Particular solutions in a convex pentagon

The vertices are A(1, 0), B(3, 0), C(8, 1), D(4, 2) and E(0, 1), anticlockwise. Enclose the lowest eigenvalues of the continuum −∇² with hard walls.

Bounds are rounded outwards (lower ones down, upper ones up), and the relative error ε is rounded up.

In polar coordinates about a corner, with θ = 0 on the next side and continuous across the polygon, write [ν] = J_ν(2r) sin νθ. If ν is a multiple of 180°/angle, this vanishes on both adjacent sides. The sum u of the terms below solves −∇²u = 2²u exactly, and is fitted to be small on the walls. Every fit starts from an accurate finite-element estimate of the level.

corner | angle | terms | r, θ at (3.6, 1) | value there
A | 135° | −0.35[4/3] − 0.39[8/3] − 0.67[4] − 0.12[16/3] | 2.786, 21.0° | −0.2813
B | 168.69° | 1.57[1.067] + 0.68[2.134] + 0.39[3.201] − 0.1[4.268] + 0.5[5.335] | 1.166, 47.7° | 0.9403
C | 25.35° | −1.37[7.102] | 4.400, 14.0° | −0.4534
D | 151.93° | 1.25[1.185] + 0.62[2.370] + 0.85[3.554] + 0.29[4.739] | 1.077, 54.2° | 0.7479
E | 59.04° | −0.34[3.049] | 3.600, 45.0° | 0.0455

side | u at its midpoint, corner by corner | proved bound on its size along the side
AB | 0.055 + 0.071 − 0.121 = 0.005 | 0.022
BC | 0.0693 − 0.0036 − 0.0654 = 0.0003 | 0.020
CD | 0.0470 − 0.0170 − 0.0319 = −0.0019 | 0.018
DE | −0.0617 − 0.1364 + 0.1978 = −0.0003 | 0.014
EA | 0.0869 − 0.0186 − 0.0675 = 0.0008 | 0.022

On the disc of radius 0.85 about (3.6, 1), the angular mean of u is 0.999 J₀(2r), whose square integrates to 0.999²π×0.85²(J₀² + J₁²), with J₀ = 0.398 and J₁ = 0.578 at the rim. So ‖u‖ ≥ 1.05. Then ε = (wall maximum)√area/‖u‖ ≤ 0.022√9/1.05 ≤ 0.063, and Moler–Payne puts a level between 2²/(1 ± ε), in [3.76, 4.27]. It is λ₁, since finite elements prove λ₂ ≥ 5.71. Longer sums, with the wavenumber refitted, give:

terms | relative error ε | lower | upper | time
16 | 0.052 | 3.81 | 4.24 | 0.2 s
24 | 0.015 | 3.97 | 4.10 | 0.3 s
32 | 0.00083 | 4.0331 | 4.0399 | 0.4 s
40 | 9.5×10⁻⁵ | 4.03609 | 4.03687 | 0.5 s
48 | 2.4×10⁻⁵ | 4.03638 | 4.03658 | 0.5 s

With one corner left out and all 32 terms placed at the others, ε is 0.066 without D (ν = 1.185), 0.041 without B (ν = 1.067), 0.012 without A (ν = 4/3), 0.0061 without E (ν = 3.049) and 0.00066 without C (ν = 7.102).

Higher levels are enclosed in the same way, and numbered by finite-element bounds on their neighbours.

level | the one before ≤ | the next ≥ | ε, 48 terms | enclosure
2 | 4.04 | 7.68 | 3.8×10⁻⁵ | 5.76281 to 5.76326
3 | 5.77 | 9.89 | 0.00020 | 7.7794 to 7.7826
4 | 7.79 | 12.4 | 0.0031 | 10.013 to 10.076